The order of the low levels of two electrons on four charges 3/4 (line with spacings R, 2R/3 and R, R = 2.5 bohr)

Two electrons move in the continuum around fixed point charges: X(1), X(2), X(3) and X(4) lie on a line in that order, with spacings R, 2R/3 and R, where R = 2.5. In atomic units Ĥ = h₁ + h₂ + 1/r₁₂, with h = −∇²/2 − (3/4)/r_X(1) − (3/4)/r_X(2) − (3/4)/r_X(3) − (3/4)/r_X(4). Energies omit the Coulomb energy among the centres, (9/16)/1.667 + 2·(9/16)/2.5 + 2·(9/16)/4.167 + (9/16)/6.667 ≈ 1.142. The point group is D∞h, of whose rotations about the z axis only multiples of 45° are used to sort the states. Levels are numbered 1¹Σg⁺, 2¹Σg⁺, … in each sector. How much of their order can be proved?

Bounds are rounded outwards (lower ones down, upper ones up). Gaps come from the printed numbers.

The states of h below −0.225 are counted by the eigenvalues above 1 of its Birman–Schwinger kernel. Expanding that in 1540 Sturmians, with a bound on the rest, shows that eigenvalue number 28 is at most 0.976, so there are only 27: 5×σg + 4×σu + 3×πu + 2×πg + 2×δg + δu + φu. Gaussian orbitals |i⟩ approximate those, and 2×πu + 2×σu + 2×σg + πg + δg more allow for correlation. Bounds on their residuals prove h ≥ Σ eᵢ|i⟩⟨i| − 0.225(1 − P), where P projects on all 39. These are the main ones used below, with their radius about the centre of charge, their mean inverse distance from each kind of centre (which shows where they sit) and their e:

orbital | √⟨r²⟩ | ⟨1/r_X(1)⟩ | ⟨1/r_X(2)⟩ | e
1σg | 1.76 | 0.33 | 0.80 | −1.2254
1σu | 2.99 | 0.46 | 0.47 | −0.9259
2σg | 3.65 | 0.51 | 0.38 | −0.7529
1πu | 3.21 | 0.26 | 0.39 | −0.6300
2σu | 4.2 | 0.36 | 0.45 | −0.5097
3σg | 4.4 | 0.23 | 0.30 | −0.4912
1πg | 4.5 | 0.26 | 0.27 | −0.4570

Without repulsion a configuration has its bare energy, the sum of its e. A state with an electron outside P is only known to lie above −1.2254 − 0.225 = −1.4504, a ceiling on every bound from these orbitals. Bazley's projection restores part of the repulsion: by Cauchy–Schwarz, 1/r₁₂ is at least the operator that is (Q r₁₂ Q)⁻¹ on a set Q of configurations and 0 elsewhere, so that replacement lowers every level. Here Q holds all 1521 products, and the true Ĥ in the same space gives upper bounds (32 s). Each gap is relative to the level's distance below the one-electron ion at −1.225.

level | leading configuration (uncertified) | its bare energy | lower | upper | gap
1¹Σg⁺ | (1σg)² 82% | −1.2254 − 1.2254 = −2.4508 | −1.979 | −1.965 | 1.9%
1³Σu⁺ | 1σg 1σu 95% | −1.2254 − 0.9259 = −2.1513 | −1.863 | −1.860 | 0.47%
1¹Σu⁺ | 1σg 1σu 83% | −1.2254 − 0.9259 = −2.1513 | −1.765 | −1.756 | 1.7%
1³Σg⁺ | 1σg 2σg 96% | −1.2254 − 0.7529 = −1.9783 | −1.705 | −1.699 | 1.3%
2¹Σg⁺ | 1σg 2σg 59% | −1.2254 − 0.7529 = −1.9783 | −1.655 | −1.638 | 4.1%
1³Πu | 1σg 1πu 90% | −1.2254 − 0.6300 = −1.8554 | −1.565 | −1.562 | 0.89%
1¹Πu | 1σg 1πu 77% | −1.2254 − 0.6300 = −1.8554 | −1.534 | −1.528 | 2.0%
3¹Σg⁺ | (1σu)² 48% | −0.9259 − 0.9259 = −1.8518 | −1.518 | −1.509 | 3.2%
2³Σg⁺ | 1σg 3σg 86% | −1.2254 − 0.4912 = −1.7166 | −1.488 | −1.485 | 1.2%
2³Σu⁺ | 1σg 2σu 70% | −1.2254 − 0.5097 = −1.7351 | −1.479 | −1.474 | 2.0%
4¹Σg⁺ | 1σg 3σg 62% | −1.2254 − 0.4912 = −1.7166 | −1.474 | −1.467 | 2.9%
1¹Πg | 1σg 1πg 82% | −1.2254 − 0.4570 = −1.6824 | −1.459 | −1.456 | 1.3%
3³Σu⁺ | 1σu 2σg 90% | −0.9259 − 0.7529 = −1.6788 | −1.459 | −1.455 | 1.7%
1³Πg | 1σg 1πg 85% | −1.2254 − 0.4570 = −1.6824 | −1.458 | −1.454 | 1.7%

The same calculation puts every other level at −1.451 or above, so exactly 5·1 + 2·2 + 5·3 + 2·6 = 36 states lie lower, counting each level's spin and spatial degeneracy. The proved order is 1¹Σg⁺ < 1³Σu⁺ < 1¹Σu⁺ < 1³Σg⁺ < 2¹Σg⁺ < 1³Πu < 1¹Πu < 3¹Σg⁺ < 2³Σg⁺ < {2³Σu⁺, 4¹Σg⁺} < {1¹Πg, 3³Σu⁺, 1³Πg}, with overlapping enclosures in braces.

Separate Temple–Lehmann bounds with correlated Gaussians narrow 1¹Σg⁺ to [−1.96803532, −1.96803118], 1³Σu⁺ to [−1.86045187, −1.86044858], 1¹Σu⁺ to [−1.75819817, −1.75819044] and 2¹Σg⁺ to [−1.642430, −1.642349].

Where one configuration makes up at least half of both a triplet and a singlet of the same symmetry, the best of these enclosures test Hund's rule. The means are those of the pure configuration in each spin:

configuration | levels | ⟨r₁₂⟩ | ⟨1/r₁₂⟩ | singlet − triplet | lower level
1σg 1σu | 1³Σu⁺, 1¹Σu⁺ | 3.67, 2.71 | 0.317, 0.491 | [0.10225041, 0.10226143] | triplet
1σg 2σg | 1³Σg⁺, 2¹Σg⁺ | 3.85, 3.65 | 0.296, 0.393 | [0.056570, 0.062651] | triplet
1σg 1πu | 1³Πu, 1¹Πu | 3.59, 3.17 | 0.326, 0.408 | [0.028, 0.037] | triplet
1σg 3σg | 2³Σg⁺, 4¹Σg⁺ | 4.45, 4.40 | 0.259, 0.291 | [0.011, 0.021] | triplet
1σg 1πg | 1³Πg, 1¹Πg | 4.50, 4.47 | 0.258, 0.274 | [−0.005, 0.002] | undecided